The curvature of the energy in N for hard-core bosons on a square pyramid

The bonds ⟨ij⟩ are 1–2, 1–4, 1–5, 2–3, 2–5, 3–4, 3–5, 4–5. N bosons, at most one to a site, have H = Σ [V nᵢnⱼ − t(bᵢ†bⱼ + bⱼ†bᵢ)]. With E(N) the lowest eigenvalue, is G = E(N + 1) + E(N − 1) − 2E(N) positive?
  (a) N = 2; t = 1; V = 6
  (b) N = 2; t = 3; V = 4
  (c) N = 2; t = 3; V = −1

Bounds are rounded outwards (lower ones down, upper ones up). Percentages come from the rounded numbers as printed.

(a) Take N = 1. No off-diagonal element is positive, so by Perron–Frobenius some ground state is nonnegative and has every symmetry. Up to the site permutations (1 2 3 4) and (1 3), the amplitudes (with their weights) are ψ₁ on 10000 (4), ψ₂ on 00001 (1). The weight w counts the configurations that share an amplitude. H is symmetric for the squared norm Σ wψ², and ⟨H⟩ = Σ wψ(Hψ)/Σ wψ². On the amplitudes, H acts as
  (Hψ)₁ = −2ψ₁ − ψ₂
  (Hψ)₂ = −4ψ₁
For any positive ψ, the lowest level is a weighted average of the entry-by-entry ratios Hψ/ψ, as the overlap of ψ with that nonnegative ground state shows. So the least ratio is a lower bound (Barta), while ⟨H⟩ is an upper bound. ψ = (17, 21) gives Hψ = (−55, −68), with ratios of about −3.24, −3.24. The least gives E(1) ≥ −68/21 ≥ −3.2381, and ⟨H⟩ = (−3740 − 1428)/(1156 + 441) = −5168/1597 ≤ −3.2360.

Take N = 2. The amplitudes (with their weights) are ψ₁ on 11000 (4), ψ₂ on 10100 (2), ψ₃ on 10001 (4). Now
  (Hψ)₁ = 6ψ₁ − 2ψ₂ − 2ψ₃
  (Hψ)₂ = −4ψ₁ − 2ψ₃
  (Hψ)₃ = −2ψ₁ − ψ₂ + 4ψ₃
ψ = (7, 21, 6) gives Hψ = (−12, −40, −11), with ratios of about −1.71, −1.90, −1.83. The least gives E(2) ≥ −40/21 ≥ −1.9048, and ⟨H⟩ = (−336 − 1680 − 264)/(196 + 882 + 144) = −1140/611 ≤ −1.8657.

Take N = 3. The amplitudes (with their weights) are ψ₁ on 11100 (4), ψ₂ on 11001 (4), ψ₃ on 10101 (2). Now
  (Hψ)₁ = 10ψ₁ − 2ψ₂ − ψ₃
  (Hψ)₂ = −2ψ₁ + 18ψ₂ − 2ψ₃
  (Hψ)₃ = −2ψ₁ − 4ψ₂ + 12ψ₃
ψ = (27, 11, 26) gives Hψ = (222, 92, 214), with ratios of about 8.22, 8.36, 8.23. The least gives E(3) ≥ 74/9 ≥ 8.2222, and ⟨H⟩ = (23976 + 4048 + 11128)/(2916 + 484 + 1352) = 2447/297 ≤ 8.2391.

Hence G ≥ 8.2222 − 3.2381 − 2·(−1.8657) = 8.7155 and G ≤ 8.2391 − 3.236 − 2·(−1.9048) = 8.8127, a range of 1.1% of the uncertified numerical value 8.736. So G > 0, and at any chemical potential μ strictly between 1.3724 and 10.0879, E − μN is lower at N = 2 than at 1 or 3.

(b) Take N = 1. Up to the site permutations (1 2 3 4) and (1 3), the amplitudes (with their weights) are ψ₁ on 10000 (4), ψ₂ on 00001 (1). Now
  (Hψ)₁ = −6ψ₁ − 3ψ₂
  (Hψ)₂ = −12ψ₁
ψ = (17, 21) gives Hψ = (−165, −204), with ratios of about −9.71, −9.71. The least gives E(1) ≥ −68/7 ≥ −9.7143, and ⟨H⟩ = (−11220 − 4284)/(1156 + 441) ≤ −9.7082.

Take N = 2. The amplitudes (with their weights) are ψ₁ on 11000 (4), ψ₂ on 10100 (2), ψ₃ on 10001 (4). Now
  (Hψ)₁ = 4ψ₁ − 6ψ₂ − 6ψ₃
  (Hψ)₂ = −12ψ₁ − 6ψ₃
  (Hψ)₃ = −6ψ₁ − 3ψ₂ − 2ψ₃
ψ = (25, 39, 27) gives Hψ = (−296, −462, −321), with ratios of about −11.84, −11.85, −11.89. The least gives E(2) ≥ −107/9 ≥ −11.8889, and ⟨H⟩ = (−29600 − 36036 − 34668)/(2500 + 3042 + 2916) ≤ −11.8590.

Take N = 3. The amplitudes (with their weights) are ψ₁ on 11100 (4), ψ₂ on 11001 (4), ψ₃ on 10101 (2). Now
  (Hψ)₁ = 2ψ₁ − 6ψ₂ − 3ψ₃
  (Hψ)₂ = −6ψ₁ + 12ψ₂ − 6ψ₃
  (Hψ)₃ = −6ψ₁ − 12ψ₂ + 8ψ₃
ψ = (35, 25, 38) gives Hψ = (−194, −138, −206), with ratios of about −5.54, −5.52, −5.42. The least gives E(3) ≥ −194/35 ≥ −5.5429, and ⟨H⟩ = (−27160 − 13800 − 15656)/(4900 + 2500 + 2888) = −7077/1286 ≤ −5.5031.

Hence G ≥ −5.5429 − 9.7143 − 2·(−11.859) = 8.4608 and G ≤ −5.5031 − 9.7082 − 2·(−11.8889) = 8.5665, a range of 1.2% of the numerical value 8.507. So G > 0, and at any chemical potential μ strictly between −2.1447 and 6.3161, E − μN is lower at N = 2 than at 1 or 3.

(c) Take N = 1. Up to the site permutations (1 2 3 4) and (1 3), the amplitudes (with their weights) are ψ₁ on 10000 (4), ψ₂ on 00001 (1). Now
  (Hψ)₁ = −6ψ₁ − 3ψ₂
  (Hψ)₂ = −12ψ₁
ψ = (17, 21) gives Hψ = (−165, −204), with ratios of about −9.71, −9.71. The least gives E(1) ≥ −68/7 ≥ −9.7143, and ⟨H⟩ = (−11220 − 4284)/(1156 + 441) ≤ −9.7082.

Take N = 2. The amplitudes (with their weights) are ψ₁ on 11000 (4), ψ₂ on 10100 (2), ψ₃ on 10001 (4). Now
  (Hψ)₁ = −ψ₁ − 6ψ₂ − 6ψ₃
  (Hψ)₂ = −12ψ₁ − 6ψ₃
  (Hψ)₃ = −6ψ₁ − 3ψ₂ − 7ψ₃
ψ = (13, 16, 15) gives Hψ = (−199, −246, −231), with ratios of about −15.31, −15.375, −15.4. The least gives E(2) ≥ −77/5 = −15.4, and ⟨H⟩ = (−10348 − 7872 − 13860)/(676 + 512 + 900) = −4010/261 ≤ −15.3639.

Take N = 3. The amplitudes (with their weights) are ψ₁ on 11100 (4), ψ₂ on 11001 (4), ψ₃ on 10101 (2). Now
  (Hψ)₁ = −8ψ₁ − 6ψ₂ − 3ψ₃
  (Hψ)₂ = −6ψ₁ − 3ψ₂ − 6ψ₃
  (Hψ)₃ = −6ψ₁ − 12ψ₂ − 2ψ₃
ψ = (13, 12, 15) gives Hψ = (−221, −204, −252), with ratios −17, −17, −16.8. The least gives E(3) ≥ −17, and ⟨H⟩ = (−11492 − 9792 − 7560)/(676 + 576 + 450) ≤ −16.9471.

Hence G ≥ −17 − 9.7143 − 2·(−15.3639) = 4.0135 and G ≤ −16.9471 − 9.7082 − 2·(−15.4) = 4.1447, a range of 3.2% of the numerical value 4.072. So G > 0, and at any chemical potential μ strictly between −5.6496 and −1.6361, E − μN is lower at N = 2 than at 1 or 3.